Three spinless fermions in a triple well, in one dimension

Three spinless fermions (ħ = m = 1) move in the continuum on the whole line, in the potential v(x) = −6 exp(−(x + 3)²) − 6 exp(−x²) − 6 exp(−(x − 3)²). They have the Gaussian repulsion w(r) = exp(−4r²). E is the lowest level, and E′ the second level.

Bounds, including those on v, orbital energies and Onsager's cost, are rounded outwards (lower ones down, upper ones up). Gaps come from the printed numbers.

Cutting the line at ±7 with Neumann conditions can only lower E, and v ≥ −0.001 outside. With one, two or three particles out there, their repulsion dropped and the rest bounded as below, the energy is at least −8.956 − 0.001 = −8.957, −4.490 − 2 × 0.001 = −4.492 or −3 × 0.001 = −0.003. So a lower bound for |x| < 7 holds on the whole line, up to −8.957.

Inside the cuts, orbitals 1 to 5 have energies of at least −4.489833, −4.465515, −4.448869, −2.104901, −1.881561. Dropping w gives E ≥ −4.489833 − 4.465515 − 4.448869 = −13.404217.

Onsager: w is positive definite, so the three particles with countercharges 0.6, 0.6 and 0.6 at −3, 0 and 3 have energy ≥ 0, self-terms included. In place of their repulsion, v gains 0.6w(|x + 3|) + 0.6w(|x|) + 0.6w(|x − 3|), at a cost of ½(3 + 0.6² + 0.6² + 0.6²)w(0) + 0.72w(3) + 0.36w(6) ≤ 2.041. The new levels inside the cuts give E ≥ −4.120 − 4.089 − 4.066 − 2.041 = −14.316, worse than dropping w.

A preliminary trial state gives E ≤ −13.4. Bazley's inequality w ≥ P[P(w + c)⁻¹P]⁻¹P − c holds for any projection P and shift c > 0. If P keeps the orbital products with energy under the cutoff −13.4 + 3c, all others stay at or above −13.4, and a finite matrix gives the bound. Projected singly, the pairs in the orbitals (1,2,3), even or odd under exchange, would trade means for harmonic means:
pair | number | ⟨w⟩ | 1/⟨1/(w + 0.7)⟩ − 0.7
(1,2) odd | 1 | 0.0982 − 0.0981 ≈ 0.0001 | 0.0001
(1,3) odd | 1 | 0.18012 − 0.17996 ≈ 0.00016 | 0.00012
(2,3) odd | 1 | 0.1538 − 0.1537 ≈ 0.0001 | 0.0001
First order is about −13.404217 + 0.0001 + 0.00016 + 0.0001 ≈ −13.4039. The cutoff −11.3 keeps one state and gives −13.404. The final trial state's main configurations in the first eight orbitals have these uncertified weights.
orbitals | energy | in that matrix's lowest state | in the final trial state
(1,2,3) | −4.489833 − 4.465515 − 4.448869 = −13.404217 | 1.0000 | 1.0000
all others | – | under 0.0005 | under 0.0005

Rayleigh–Ritz with walls at ±7 gives upper bounds, and gaps are relative to w's effect, 0.000336.
c | cutoff | Neumann states | lower | upper | gap | time
0.7 | −11.3 | 1 | −13.403960 | −13.403874 | 26% | 30 ms
1 | −10.4 | 10 | −13.403939 | −13.403878 | 18% | 30 ms
2 | −7.4 | 37 | −13.403914 | −13.403879 | 10% | 30 ms
3 | −4.4 | 129 | −13.403902 | −13.403881 | 6.3% | 50 ms
At the fixed cutoff −7.4, c = 0.1 gives −13.404057, c = 1 gives −13.403936, c = 2 gives −13.403914 and c = 2.2 gives only the omitted states' −7.4 − 3 × 2.2 = −14. Altogether −13.403902 ≤ E ≤ −13.403881.

The same method encloses the other states.
state | bound without w (inside the cuts) | main orbitals and weight | lower | upper | minus E
second level | −11.060249 | (1,2,4), 87% | −11.00961 | −11.00928 | [2.394271, 2.394622]
third level | −11.043603 | (1,3,4), 97% | −10.97448 | −10.97397 | [2.429401, 2.429932]

Other repulsions give:
w | E | E′ − E
0.1 exp(−4r²) | [−13.40419, −13.40417] | [2.35023, 2.35030]
0.25 exp(−4r²) | [−13.40414, −13.40412] | [2.35896, 2.35921]
0.5 exp(−4r²) | [−13.40406, −13.40404] | [2.37188, 2.37264]
1.5 exp(−4r²) | [−13.40375, −13.40372] | [2.40902, 2.41285]